Two fermions and an impurity in a one-dimensional trap

Two identical fermions A of mass 3 and an atom B of mass 2 move on a continuous line, each in a harmonic trap with ħ = ω = 1. Pairs repel by gδ(x − x′), with g(AB) = 5. E is the second level of odd parity of the internal motion, without the centre of mass's ½.

Bounds are rounded outwards (lower ones down, upper ones up). Gaps come from the printed numbers.

In mass-scaled coordinates this is a plane oscillator, where a pair of reduced mass μ makes a δ line of strength γ = g√μ: 5√(6/5) = 5.4772 for AB. Each ordering fills a wedge of angle φ, with cos²φ = (3/2) × (6/5)/3² = 1/5 (63.435°) for AAB and cos²φ = (6/5) × (6/5)/2² = 9/25 (53.130°) for ABA. Free levels are 2, 4, 4, 6, 6, 6, 8, 8, …, and hard cores on all three pairs give 1 + 180°/53.130° in ABA, so 4 ≤ E ≤ 4.388.

In the free states with (2, 1) and (0, 3) quanta along and across AA, √π V = 2 × 5.4772 × [[4/25, 0.2771], [0.2771, 14/25]] ≈ [[1.753, 3.035], [3.035, 6.134]], with eigenvalues 0.201 and 7.686, so first order estimates 4 + 0.201/√π = 4.113.

Weinstein weakens each line by letting it act on only n Hermite modes. With G their free resolvent, each negative eigenvalue of 1/γ + G(ε) is a level lifted above ε. One mode for each line lifts this level by less than 0.01.

Rayleigh–Ritz with polynomials in each wedge's polar coordinates gives upper bounds. Gaps are relative to the shift from 4, about 0.132.
n | trial functions | lower | upper | gap | time
1 | hard cores | 4.00 | 4.39 | 295% | 30 ms
2 | 12 | 4.12 | 4.27 | 114% | 40 ms
4 | 40 | 4.13147 | 4.13162 | 0.11% | 40 ms
8 | 84 | 4.131582 | 4.131594 | 0.0091% | 60 ms
16 | 180 | 4.1315920 | 4.1315934 | 0.0011% | 0.11 s
32 | 288 | 4.13159312 | 4.13159331 | 0.00014% | 0.21 s
So 4.13159312 ≤ E ≤ 4.13159331.

The same methods enclose the other low levels of this symmetry.
level | free | bounds (lower at n = 8) | all cores hard
lowest | 2 | [3.572922, 3.572997] | 1 + 180°/63.435° ≈ 3.838 in AAB
third | 4 | [5.50806, 5.50843] | 3 + 180°/63.435° ≈ 5.838 in AAB
fourth | 6 | [6.111705, 6.111746] | 3 + 180°/53.130° ≈ 6.388 in ABA
fifth | 6 | [6.501608, 6.501611] | 1 + 360°/63.435° ≈ 6.675 in AAB
sixth | 6 | [7.4519, 7.4530] | 5 + 180°/63.435° ≈ 7.838 in AAB

Scaling all couplings:
g(AB) | lower at n = 16 | upper
0.5 | 4.0116724 | 4.0116725
2.5 | 4.0646884 | 4.0646888
10 | 4.2213279 | 4.2213301
50 | 4.3482772 | 4.3482790